Branching on symmetry in a 2-RDM bound: 9 electrons in 6 orbitals of HOO···Cl···H with Cl 2.09 Å from O2 and 1.74 Å from H5

The reacting complex HOO···Cl···H, with Cl 2.09 Å from O2 and 1.74 Å from H5, in a straight line. It lies in the xy plane. We keep 9 electrons in 6 localized ROHF/6-31G orbitals of the doublet, and freeze the other 26. Filled in the mean field: 1 = σ(Cl–H5), 2 = pz(O2), 3 = p(Cl), 4 = pz(Cl). Half filled: 5 = p(O2). Empty: 6 = σ*(Cl–H5).

H = Σ h_pq E_pq + ½ Σ (pq|rs)(E_pq E_rs − δ_qr E_ps), where E_pq = a_p†a_q + b_p†b_q, and a and b annihilate up and down electrons. Our bounds are for this finite model, defined by these rounded integrals, with h_pq = h_qp, (pq|rs) = (qp|rs) = (rs|pq) and all others zero. All energies are in millihartree.
h11 = −3211, h22 = −3433, h33 = −3382, h44 = −3385, h55 = −3409, h66 = −2738, h13 = 7, h15 = 198, h16 = −539, h24 = −13, h35 = −3, h36 = −1, h56 = −145
(11|11) = 469, (11|22) = 209, (11|33) = 391, (11|44) = 392, (11|55) = 231, (11|66) = 466, (22|22) = 814, (22|33) = 234, (22|44) = 236, (22|55) = 701, (22|66) = 207, (33|33) = 528, (33|44) = 470, (33|55) = 249, (33|66) = 368, (44|44) = 529, (44|55) = 249, (44|66) = 369, (55|55) = 746, (55|66) = 231, (66|66) = 504
(12|12) = 2, (13|13) = 20, (14|14) = 20, (15|15) = 28, (16|16) = 145, (24|24) = 1, (25|25) = 39, (26|26) = 2, (34|34) = 29, (35|35) = 3, (36|36) = 15, (45|45) = 3, (46|46) = 15, (56|56) = 29
(11|15) = 39, (11|16) = 5, (11|24) = −1, (11|35) = −2, (11|36) = −1, (11|56) = −32, (22|13) = −1, (22|15) = −92, (22|16) = 38, (22|24) = −7, (22|35) = 6, (22|36) = 1, (22|56) = 91, (33|15) = 9, (33|16) = 110, (33|24) = −1, (33|35) = −4, (33|56) = 2, (44|15) = 9, (44|16) = 111, (44|24) = −1, (44|35) = −3, (44|56) = 2, (55|13) = −2, (55|15) = −96, (55|16) = 34, (55|24) = −5, (55|35) = 6, (55|36) = 1, (55|56) = 94, (66|15) = 46, (66|16) = −45, (66|24) = −1, (66|35) = −2, (66|36) = −1, (66|56) = −44
(12|25) = −7, (12|26) = −1, (13|36) = 16, (13|56) = −1, (14|25) = −1, (14|46) = 16, (15|16) = −26, (15|35) = −1, (15|36) = −1, (15|56) = −26, (16|35) = −1, (16|36) = 1, (16|56) = 35, (24|56) = −1, (25|26) = 6, (25|45) = −1, (25|46) = −1, (35|56) = 1

We want a narrow window on the energy E of the lowest doublet. Does symmetry help more than further positivity conditions? The variational 2-RDM (two-electron reduced density matrix) lower bound, or bootstrap, is a semidefinite program. Its unknowns are the one- and two-body moments (expectation values), and it minimizes ⟨H⟩ under conditions that the true state meets. The moments that it finds, the minimizer, need not be those of any state. They can be taken real, and averaged over spin rotations and the changes of orbitals' signs that leave H unchanged. For an open shell, averaging over rotations makes the program smaller but the bound weaker. We start with the sum rules ⟨N⟩ = 9, ⟨E_pq N⟩ = 9⟨E_pq⟩ and ⟨S²⟩ = ¾, and with ⟨O†O⟩ ≥ 0 for every O that removes two electrons (the P condition), adds two (Q) or moves one (G). Our plan from the start is to branch on a symmetry. In the first step we compare that with some cheap conditions, and then we set a target for the gap. At each later step we try further conditions, going on to larger ones, up to a limit, if none gains much. We shortlist them by their results, and from that list keep the cheapest that meets the target, or else the cheapest that gains at least three quarters as much as the best.

For orbital 1, say, α1 = a1†a1, β1 = b1†b1, α1′ = 1 − α1, n1 = E11, m1 = 2 − n1, q1 = n1 − 1, S1 is its spin, and s1 and d1 project on single and double occupation. A configuration lists the number of electrons in each orbital. The upper bound comes from a trial state, here the lowest doublet eigenvector, at −17555.468. Its main configurations, with their weights rounded down, are 222210 93.8%, 022212 3.3%, 122211 1.9%, 122202 0.28%, 222201 0.21%, 022221 0.18%. Numbers are computed in floating point unless they are called proved. Proved bounds are rounded outwards. Unproved energies and gains can be off by 1 in their last digit, as we round them so that they add up. Working uses the printed numbers, an expectation value given without working uses the unrounded moments, and a 0 may be a small number rounded.

Step 1. P, Q and G give −17556.945, which leaves a gap of 1.477. We show a few of the moments, rounded, in units of 10⁻⁴. We mostly pick ones that differ a lot from the trial state's, or that a test below depends on.
moment | meaning | trial state | minimizer
d6 | σ*(Cl–H5) doubly occupied | 366 | 459
m2 | holes in pz(O2) | 3 | 215
q5 | excess electrons in p(O2) | −22 | 214
s5 | p(O2) singly occupied | 9921 | 9700
S5·S6 | spin correlation of p(O2) and σ*(Cl–H5) | −62 | −145
E65 | an electron from p(O2) to σ*(Cl–H5) | −654 | −831
E61² | a pair from σ(Cl–H5) to σ*(Cl–H5) | −3536 | −3688
Against the trial state, the minimizer changes the terms of H that move no electrons by +5.83. Among the others, it saves most on moving an electron from p(O2) to σ*(Cl–H5) (−2.62), then a pair from σ(Cl–H5) to σ*(Cl–H5) (−2.20), then an electron from σ(Cl–H5) to σ*(Cl–H5) (−1.18).

To find the numbered tests, we scan thousands of simple inequalities at the minimizer, and pick a few that it breaks, favouring short ones with a large estimated gain.

(1) X = α5 + α6 − β6 takes integer values, so X(X − 1) ≥ 0.
⟨½X(X − 1)⟩ = ⟨β6 + α5α6 − α5β6 − α6β6⟩ = 518 + 234 − 331 − 459 = −38, which is impossible. The trial state gives 77. Mixing in 38/115 ≈ 33% of the trial state would repair it, so alone it can close at most that much of the gap.

Erdahl's T1 condition is ⟨O†O + OO†⟩ ≥ 0 for any sum O of products of three annihilators. The three-body terms cancel. T2 is like T1, but for products of a creator followed by two annihilators. Braces limit O to some orbitals. Three sets in braces give the orbitals for each of O's three factors. Doublet or quartet limits O to that spin. We can ask that a few orbitals have a positive reduced density matrix, with only the electron numbers and spins that the other orbitals can complete. Its higher moments are new unknowns, shared with any other condition on those orbitals.
A condition's cost is its number of Lagrange multipliers: one for an equation or inequality, and r(r + 1)/2 for each spin block with r rows, which makes 2034 for P, Q and G. Its least eigenvalue is that of its matrix at the current minimizer, in the moments' units, with a row for each distinct product of operators. Its gain is the rise in the bound when we add it and solve again. A density matrix has a row for each allowed state. Higher moments are chosen to make the least eigenvalue as large as possible, even where kept conditions share them.
To search for good orbitals for a type of condition, we estimate the gains of many choices, solve with up to three of the most promising, and list the best. Other candidates may just take the orbitals of a numbered test. In all we solve with 10 conditions, and list 6.
condition | cost | least eigenvalue | gain
(1) alone | 1 | – | 0.037
density matrix of {1,6} | 14 | −6.6 | 0.147
quartet T2 on {1,6}†{1,6}{5,6} | 21 | −114 | 0.366
T1 on {1}{5,6}{1,5,6} | 22 | −57 | 0.533
(1) for every choice of orbitals | 30 | – | 0.037
quartet T1 on {1,3,4,5,6} | 55 | −26 | 0.081

Now consider symmetry. Every term of H changes the number of electrons in {2,4} by an even amount, so an eigenstate can be taken to have a definite parity there, which is that of the number of singly occupied orbitals.
{2,4} is even in the trial state, which requires −s2 + s4 = 0. The minimizer has ⟨−s2 + s4⟩ = −204 + 40 = −164, which shows that it mixes in the other parity.

We can add the density matrix of such a set with both parities, or branch: solve once with only its even states and once with only its odd ones, and take the lower of the two bounds.
orbitals | both parities | even | odd | gain
{2,4} | −17556.945 | −17556.686 | −17534.593 | 0.259
As planned, we branch on {2,4}, which gains less than the best of the conditions above, even though we put a low cap on their cost. Adding all of T1 instead would gain 0.788 at a cost of 2695. The odd branch is already above the trial state, so only the even one needs more work, and its gap is 1.218. We set a target of 0.1. From now on, a density matrix keeps only the states that can occur in that branch.

Step 2.
moment | meaning | trial state | minimizer
d6 | σ*(Cl–H5) doubly occupied | 366 | 429
S1·S5 | spin correlation of σ(Cl–H5) and p(O2) | −126 | −82
S5·S6 | spin correlation of p(O2) and σ*(Cl–H5) | −62 | −99
E61² | a pair from σ(Cl–H5) to σ*(Cl–H5) | −3536 | −3673
E51E65 | electrons from σ(Cl–H5) to p(O2) and from p(O2) to σ*(Cl–H5) | 2092 | 2328

The negative eigenvalues of the whole T1 matrix, over spin orbitals, add up to −335 in those units, with most weight on products of the orbitals 156 (52%), 116 (10%), 166 (6%) and 556 (6%). Those of T2 add up to −1529, led by 6†56 (26%), 1†15 (15%), 6†16 (14%) and 5†16 (13%).

(2) This tests the amplitude for moving an electron from σ(Cl–H5) to σ*(Cl–H5) with the T1 operators u = a1b5a6, v = a1b1a5 and w = a5a6b6, writing (u,v) for ⟨u†v + vu†⟩.
(u,u) = ⟨α1β5α6 + α1′β5′α6′⟩ = ⟨α1′ − α1′β5 − α1′α6 + β5α6⟩ = 495 − 225 − 420 + 278 = 128
(v,v) = ⟨α1β1α5 + α1′β1′α5′⟩ = ⟨α5 + α1′β1′ − α1′α5 − β1′α5⟩ = 5011 + 371 − 280 − 225 = 4877
(w,w) = ⟨α5α6β6 + α5′α6′β6′⟩ = ⟨1 − α5 − α6 − β6 + α5α6 + α5β6 + α6β6⟩ = 10000 − 5011 − 514 − 514 + 212 + 278 + 429 = 4880
(u,v) = ⟨a6†b5†b1a5⟩ = 724
(u,w) = ⟨−a5†b6†b5a1⟩ = −724
(v,w) = ⟨a6†b6†b1a1⟩ = −1836
For O = 10u − v + w, (O,O) = 100(128) + 4877 + 4880 − 20(724) + 20(−724) − 2(−1836) = −2731, which is impossible. The trial state gives 315.

(3) This tests the amplitude for moving an electron from σ(Cl–H5) to σ*(Cl–H5) with the T2 operators u = b6†a5a6, v = b1†a5a6 and w = b6†a1a5.
(u,u) = ⟨α5α6β6′ + α5′α6′β6⟩ = ⟨β6 + α5α6 − α5β6 − α6β6⟩ = 514 + 212 − 278 − 429 = 19
(v,v) = ⟨β1′α5α6 + β1α5′α6′⟩ = ⟨1 − β1′ − α5 − α6 + β1′α5 + β1′α6 + α5α6⟩ = 10000 − 495 − 5011 − 514 + 225 + 449 + 212 = 4866
(w,w) = ⟨α1α5β6′ + α1′α5′β6⟩ = ⟨α5 − α1′α5 + α1′β6 − α5β6⟩ = 5011 − 280 + 449 − 278 = 4902
(u,v) = ⟨b6†b1 − b6†b1α5 − b6†b1α6⟩ = −142 − 285 − 53 = −480
(u,w) = ⟨−a6†a1α5 + a6†a1β6⟩ = −(−440) + 53 = 493
(v,w) = ⟨a6†b6†b1a1⟩ = −1836
For O = 13u + v − w, (O,O) = 169(19) + 4866 + 4902 + 26(−480) − 26(493) − 2(−1836) = −8647, which is impossible. The trial state gives 3419.

T2′ extends T2 by letting each of its two squares add its own single annihilators, on any of the same orbitals, to O.
We solve with 14 conditions, and list 9.
condition | cost | least eigenvalue | gain
(2) alone | 1 | – | 0.315
(3) with any coefficients | 6 | −50 | 0.100
T1 on {1}{5,6}{1,5,6} | 22 | −60 | 0.419
T1 on {1,5,6} | 37 | −91 | 0.551
T2 on {3,5} | 39 | −0.70 | 0.000
(2) for every choice of orbitals | 60 | – | 0.315
density matrix of {1,5,6} | 70 | −19 | 1.172
T2′ on {1,6} | 81 | −15 | 0.078
density matrix of {1,3,5,6} | 220 | – | 1.213
We keep the density matrix of {1,5,6}, and the gap falls to 0.046.

That meets the target. Without branching, the same addition and the density matrix of {2,4} with both parities would leave 0.088. For comparison, the even branch would leave 0.519 with all of T1 at a cost of 2695, or 0.001 with all of T2′ at a cost of 30201.

For the member of the multiplet with Sz = S, which S₊ annihilates, instead of the average over rotations, P, Q and G alone would cost 5772 and leave an energy gap of 0.010.

For the conditions that we kept, the Lagrange multipliers write H as a constant plus terms with nonnegative expectation values (a sum-of-squares certificate, too long to print). Rounding them and the trial state, checking in exact arithmetic and rounding the result outwards proves that the odd branch is at least −17534.593, and that −17555.514 ≤ E ≤ −17555.467.
Evaluating the certificate in the trial state shows where the remaining gap is, rounded so as to add up: 0.001 in P, 0.010 in Q, 0.020 in G and 0.015 in the density matrix of {1,5,6}. The other condition has under 0.001.